The lowest Pᵉ level of four bosons on a centre of charge 13, from its neighbours in Z

Four identical spinless bosons of unit mass and charge −1 move around a fixed charge Z = 13. In the continuum and in atomic units, H = Σᵢ(pᵢ²/2 − 13/rᵢ) + Σᵢ<ⱼ 1/rᵢⱼ. The sector Pᵉ has L = 1 and even parity, with multiplets at E₁ ≤ E₂ ≤ …. Separate calculations give lower bounds on E₁ for two other values of the attracting charge Z, and for each a trial state with kinetic energy at most T, ⟨Σ1/rᵢ⟩ at least A and repulsion at most B:
Z | E₁ ≥ | T | A | B
10 | −104.7050 | 104.7036 | 22.1600 | 12.1934
18 | −357.5377 | 357.5336 | 41.0478 | 23.7935
What do these prove about E₁ at Z = 13, with no new integrals?

Bounds are rounded outwards (lower ones down, upper ones up), with square roots rounded up and E₁/Z² down. Gaps come from the printed bounds.

E₁ is a minimum over states, so each row gives an upper bound T − 13A + B. Shrinking all lengths by s makes that s²T − s(13A − B), whose least value is −(13A − B)²/(4T).
From Z = 10: 13A − B = 275.8866, so E₁ ≤ −171.1830 as it stands, and E₁ ≤ −181.7354 at s ≈ 1.3175.
From Z = 18: 13A − B = 509.8279, so E₁ ≤ −152.2943 as it stands, and E₁ ≤ −181.7482 at s ≈ 0.7130.

Without repulsion the sector begins with 1s²2p3p at −199.5139, so E₁ ≥ −(85/72)Z² ≥ −199.5139. Gaps below are measured from −181.7482, relative to the 17.7657 between these two.

1. In lengths 1/Z, H/Z² has a unit attracting charge and a positive repulsion of strength 1/Z. So E₁/Z² can only rise as Z falls, and E₁ ≥ (13/18)² × (−357.5377) ≥ −186.4935, a gap of 27%.
2. A minimum of linear functions of Z is concave, and lies above its chords. As 13 = (5/8)·10 + (3/8)·18, E₁ ≥ (5/8)(−104.7050) + (3/8)(−357.5377) ≥ −199.5173, a gap of 100%. Even −(85/72)Z² alone would lose (85/72) × 3 × 5 = 17.7 to this chord, against the 17.8 lost here.
3. Likewise E₁/Z² is concave in 1/Z. As 1/13 = (25/52)/10 + (27/52)/18, E₁ ≥ 169[(25/52)(−1.0470500) + (27/52)(−1.1035115)] ≥ −181.9060, a gap of 0.89%.
4. By the dilation above, √(−E₁) is a maximum of the linear functions (ZA − B)/(2√T), so it's convex in Z. Then √(−E₁) ≤ (5/8) × 10.232547 + (3/8) × 18.908668, and E₁ ≥ −181.8747, a gap of 0.71%.
5. Its slope never exceeds the limit √(85/72), so Z = 10 alone gives √(−E₁) ≤ 10.232547 + 3 × 1.086534, and E₁ ≥ −182.0381, a gap of 1.6%.

Thus −181.8747 ≤ E₁ ≤ −181.7482, by step 4. Uncertified, an interpolation of separate variational energies at Z = 4, 6, 10 and 18 gives E₁ ≈ −181.8076, and step 4 with those energies as inputs gives −181.8725. So of the gap of 0.1265, about 0.0594 is in the borrowed trial state, 0.0649 in the chord and 0.0022 in the given lower bounds.